Certified bond orders and charges of an open chain of 10 sites in the attractive Hubbard model

The 10 sites have one orbital each, and the nine bonds are 1–2–…–10. The Hamiltonian is H = −t Σ hᵢⱼ + U Σ nᵢ↑nᵢ↓, where hᵢⱼ = Σσ (c†ᵢσ cⱼσ + h.c.) hops along a bond. Here t = 1 and U = −2, so energies are in units of t.

Consider the lowest state of this finite lattice model with six electrons and total spin S = Sᶻ = 0, or the equal mixture if there are several. We bound its expectation values of 12 local operators X, such as h₂₃, n₂, n₁↑n₁↓ and S₂·S₃. A bond's order is ⟨hᵢⱼ⟩/2.

Bounds are rounded outwards (lower ones down, upper ones up, after a tiny safety margin that can shift even round values). Ratios and percentages come from the printed numbers.

The one-electron levels are ±1.919, ±1.683, ±1.310, ±0.831 and ±0.285, so six free electrons close a shell below a gap of 0.479. Site by site, the frontier orbitals are (0.32, 0.42, 0.23, −0.12, −0.39, −0.39, −0.12, 0.23, 0.42, 0.32) at −1.310 and (0.39, 0.32, −0.12, −0.42, −0.23, 0.23, 0.42, 0.12, −0.32, −0.39) at −0.831. A Lanczos vector of spin 0 over 14,400 determinants shows that the lowest singlet has ⟨H⟩ ≤ −12.3858, against −11.8034 for the best determinant found, a correlation energy of 0.5824. So that singlet's ⟨X⟩ lies between the least and greatest values over all moments that obey its ceiling on ⟨H⟩, make ⟨A†B⟩ a positive semidefinite matrix, and have ⟨A†Z⟩ = 0 for Z = Σnᵢ − 6 and the total Sᶻ and S⁺. They are also invariant under spin rotations and the symmetry (1↔10, 2↔9, 3↔8, 4↔7, 5↔6). A and B run over 1, cᵢσ, nᵢ, nᵢ↑nᵢ↓, cᵢ↑cᵢ↓ and the spins Sᵢ and the families below, together with adjoints, spin-rotated images and i ↔ j.

level | added | moments | ⟨H⟩ ≥ | room under the ceiling | room/correlation energy | seconds for all X
1 | nᵢ↓cᵢ↑ on the 10 sites | 250 | −12.7837 | 0.3979 | 68% | 1.8
2 | c†ⱼ↓cᵢ↑cᵢ↓ on the 9 bonds; nᵢcⱼ↑ on the 9 bonds | 798 | −12.5149 | 0.1291 | 22% | 15
3 | c†ᵢσ cⱼσ′ and cᵢσ cⱼσ′ on the 9 bonds; c†ₖ↓cᵢ↑cᵢ↓ on the 8 pairs i, k two bonds apart; nᵢcₖ↑ on the 8 pairs i, k two bonds apart | 1804 | −12.4467 | 0.0609 | 10% | 100
4 | stationarity conditions, ⟨[H, A†B]⟩ = 0, true of any eigenstate, for A and B of the form cᵢ↑ or nᵢ↓cᵢ↑ | 1859 | −12.4441 | 0.0583 | 10% | 110

Each end of each interval on ⟨X⟩ has its own verified certificate.

X | free electrons | level 1 | level 2 | level 3 | level 4 | symmetry-averaged trial state
h₁₂ | 1.012 | [0.19, 1.57] | [0.41, 1.25] | [0.531, 1.131] | [0.693, 0.971] | 0.843
h₂₃ | 1.341 | [0.51, 1.71] | [0.88, 1.58] | [1.027, 1.515] | [1.116, 1.424] | 1.344
h₃₄ | 0.933 | [0.30, 1.53] | [0.53, 1.29] | [0.613, 1.162] | [0.720, 1.042] | 0.844
h₄₅ | 0.996 | [0.41, 1.53] | [0.66, 1.26] | [0.732, 1.145] | [0.798, 1.055] | 0.894
h₅₆ | 1.257 | [0.12, 1.79] | [0.63, 1.60] | [0.833, 1.519] | [0.930, 1.403] | 1.260
h₂₃ − h₁₂ | 0.329 | [−0.80, 1.28] | [−0.18, 1.00] | [0.030, 0.866] | [0.256, 0.629] | 0.501
n₁ | 0.343 | [0.01, 0.86] | [0.07, 0.55] | [0.111, 0.443] | [0.197, 0.332] | 0.246
n₂ | 0.763 | [0.27, 1.34] | [0.46, 1.12] | [0.564, 1.032] | [0.682, 0.913] | 0.822
n₁↑n₁↓ | 0.029 | [−0.01, 0.35] | [0.000, 0.185] | [0.007, 0.133] | [0.035, 0.089] | 0.049
n₂↑n₂↓ | 0.146 | [0.02, 0.55] | [0.10, 0.41] | [0.143, 0.361] | [0.198, 0.297] | 0.252
S₂·S₃ | −0.169 | [−0.34, 0.34] | [−0.30, 0.30] | [−0.183, −0.064] | [−0.147, −0.092] | −0.128
S₃·S₄ | −0.082 | [−0.33, 0.33] | [−0.29, 0.29] | [−0.133, −0.013] | [−0.103, −0.033] | −0.064

Level 3 proves that ⟨h₂₃⟩ > ⟨h₁₂⟩. Level 4 proves that the interaction raises ⟨n₁↑n₁↓⟩ and that the interaction raises ⟨S₂·S₃⟩. Subtracting level 4's intervals of h₂₃ and h₁₂ would give [0.145, 0.731], 1.57 times as wide as bounding the difference itself. Stationarity narrows the intervals by 31% for h₅₆ up to 59% for n₁.

A worse trial state raises the ceiling. At level 3 the interval for h₁₂ then grows like this:

ceiling raised by | room | interval | width/√room
0 | 0.0609 | [0.531, 1.131] | 2.4
0.06 | 0.1209 | [0.418, 1.257] | 2.4
0.2 | 0.2609 | [0.249, 1.452] | 2.4
0.9 | 0.9609 | [−0.144, 1.875] | 2.1

From the first row to the third, the width goes as the room to the power 0.48, near the ½ expected if the least energy at fixed ⟨X⟩ is quadratic in ⟨X⟩.